Onsager's lower bound for Tl²⁹⁺

Tl²⁹⁺ (tellurium-like thallium) has 52 electrons and a fixed nucleus, with H = Σᵢ(−½∇ᵢ² − 81/rᵢ) + W (continuum, nonrelativistic, atomic units), where W sums 1/rᵢⱼ over 1326 pairs. Bound its lowest energy E by replacing W with a one-electron potential.

Bounds are rounded outwards (lower ones down, upper ones up). Gaps and percentages come from the printed numbers.

The Hartree–Fock determinant [Kr] 4d¹⁰ 4f⁶ ⁷F gives E ≤ −18558. Its repulsion, 5129, is a spherical Hartree energy of 5445 less X = 316 for exchange and self-interaction. Dropping W leaves hydrogenic shells with 2, 8, 18 and 24 electrons, so E ≥ −81²(2/2 + 8/8 + 18/18 + 24/32) ≥ −24604.

Smear each electron into a unit cloud ∝ exp(−|x − xᵢ|²/s²). By Newton's theorem two clouds repel by at most 1/rᵢⱼ, and the 52 clouds minus any screening charge σ have positive Coulomb energy, a square that we drop. If σ is a sum of Gaussians with charges q and radii a,

W ≥ Σᵢu(rᵢ) − D,  u(r) = Σq erf(r/√(a² + s²))/r − 1/(√(2π)s),  D = ΣΣqq′/√(π(a² + a′²)).

The electrons are now independent, so E is at least the sum of the 52 lowest levels of −½∇² − 81/r + u, less D. One Gaussian, with q = 43.7, a = 0.16 and s = 0.049, makes u = 43.7 erf(r/√0.028001)/r − 1/(0.049√(2π)) and D = 43.7²/(0.16√(2π)) ≤ 4761.61. Sturm counts bound the levels from below, per electron: 1s² −2995.56, 2s² −554.25, 2p⁶ −548.64, 3s² −160.07, 3p⁶ −152.73, 3d¹⁰ −136.00, 4s² −75.73, 4p⁶ −72.24, 4d¹⁰ −64.95, 4f⁶ −53.65, so E ≥ −14544.28 − 4761.61 ≥ −19306.

Mean radii run from 0.019 to 0.41, so let each electron take, at each r, the allowed s that makes u largest. Each row refits the parameters (the first four rows start from the later ones), and its gap is measured from −18558.

Gaussians in σ | total charge | allowed widths | E ≥ | gap | gap/X | seconds
1 | 43.7 | 0.049 | −19306 | 748 | 2.37 | 0.8
3 | 51.9 | 0.042 | −19099 | 541 | 1.71 | 0.9
4 | 51.9 | 0.026, 0.077 | −18938 | 380 | 1.20 | 1
4 | 52.11 | 0.021, 0.046, 0.11 | −18896 | 338 | 1.07 | 1
1 | 42.8 | all | −19160 | 602 | 1.91 | 0.4
2 | 50.6 | all | −18884 | 326 | 1.03 | 0.5
3 | 51.7 | all | −18859 | 301 | 0.953 | 2
4 | 51.9 | all | −18857 | 299 | 0.946 | 3

Of the first row's gap, more Gaussians alone remove 28%, free widths alone 20%, and both 60%.

With the single width 0.042, (q, a) = (5.6, 0.052), (16.2, 0.12), (30.1, 0.33) gives D ≤ 5127.39 and, per electron, the lower bounds 1s² −2954.08, 2s² −535.60, 2p⁶ −524.68, 3s² −157.22, 3p⁶ −149.64, 3d¹⁰ −132.66, 4s² −64.85, 4p⁶ −61.31, 4d¹⁰ −54.12, 4f⁶ −44.37, so E ≥ −13971.30 − 5127.39 ≥ −19099.

The last row's (q, a) = (1.7, 0.018), (5.9, 0.051), (15.8, 0.13), (28.5, 0.34) gives D ≤ 5357.28 (the unrounded sum of self-energies near 64.1, 272, 766, 953 and cross terms near 209, 231, 161, 753, 552, 1396). At a few radii, with one term for each Gaussian and the smeared electron's self-energy last, adding the terms as rounded:

r | best s | u(r) | screened charge 81 − ru
0.01 | 0.013 | 81 + 125 + 136 + 94 − 31 = 405 | 77.0
0.02 | 0.015 | 66 + 120 + 135 + 94 − 27 = 388 | 73.2
0.05 | 0.024 | 33.4 + 93.3 + 128.7 + 93.7 − 16.6 = 332.5 | 64.4
0.1 | 0.038 | 17.0 + 57.5 + 111.2 + 91.4 − 10.5 = 266.6 | 54.3
0.2 | 0.065 | 8.5 + 29.5 + 74.9 + 83.5 − 6.1 = 190.3 | 42.9
0.5 | 0.15 | 3.40 + 11.80 + 31.59 + 53.75 − 2.66 = 97.88 | 32.1
1 | 0.39 | 1.70 + 5.90 + 15.79 + 28.32 − 1.02 = 50.69 | 30.3

Its lowest levels, beside those of the bare nucleus:

subshell | electrons | −81²/2n² | level ≥ | running sum
1s | 2 | −3281 | −2890.63 | −5781.26
2s | 2 | −820 | −520.61 | −6822.48
2p | 6 | −820 | −503.90 | −9845.88
3s | 2 | −365 | −152.78 | −10151.44
3p | 6 | −365 | −144.67 | −11019.46
3d | 10 | −365 | −129.21 | −12311.56
4s | 2 | −205 | −59.65 | −12430.86
4p | 6 | −205 | −55.99 | −12766.80
4d | 10 | −205 | −49.17 | −13258.50
4f | 6 | −205 | −40.10 | −13499.10

So E ≥ −13499.10 − 5357.28 ≥ −18857, and the gap of 299 is 1.6% of the upper bound's size and 5.8% of the repulsion. Deleting each Gaussian in turn, without refitting, costs 57, 318, 932 and 1022.

Evaluating each step in the determinant splits the gap (uncertified):

source | first row | last row
smearing | 324 | 130
square: clouds about their spherical mean | 220 | 165
square: that mean minus σ | 181 | 1
the rest: orbital relaxation, mesh and rounding | 23 | 3

The hole energy, u minus the potential of σ, stands in for exchange. Per electron:

orbital | ⟨r⟩ | s there | exchange | hole energy | ratio
1s | 0.019 | 0.015 | −28.4 | −43.4 | 1.5
2s | 0.079 | 0.032 | −11.8 | −20.4 | 1.7
2p | 0.066 | 0.029 | −11.7 | −22.7 | 1.9
3s | 0.20 | 0.065 | −5.84 | −10.7 | 1.8
3p | 0.19 | 0.062 | −5.70 | −11.2 | 2.0
3d | 0.16 | 0.054 | −5.55 | −11.9 | 2.1
4s | 0.41 | 0.12 | −3.02 | −5.57 | 1.8
4p | 0.41 | 0.12 | −2.86 | −5.64 | 2.0
4d | 0.41 | 0.12 | −2.55 | −5.63 | 2.2
4f | 0.39 | 0.12 | −2.51 | −5.55 | 2.2

Summed over the determinant's electrons, hole energies overshoot exchange by 30, 83, 106 and 71 in shells n = 1, 2, 3 and 4. The gap is 7.7 times the 4f orbital's binding energy, 38.9, far too coarse for ionization energies.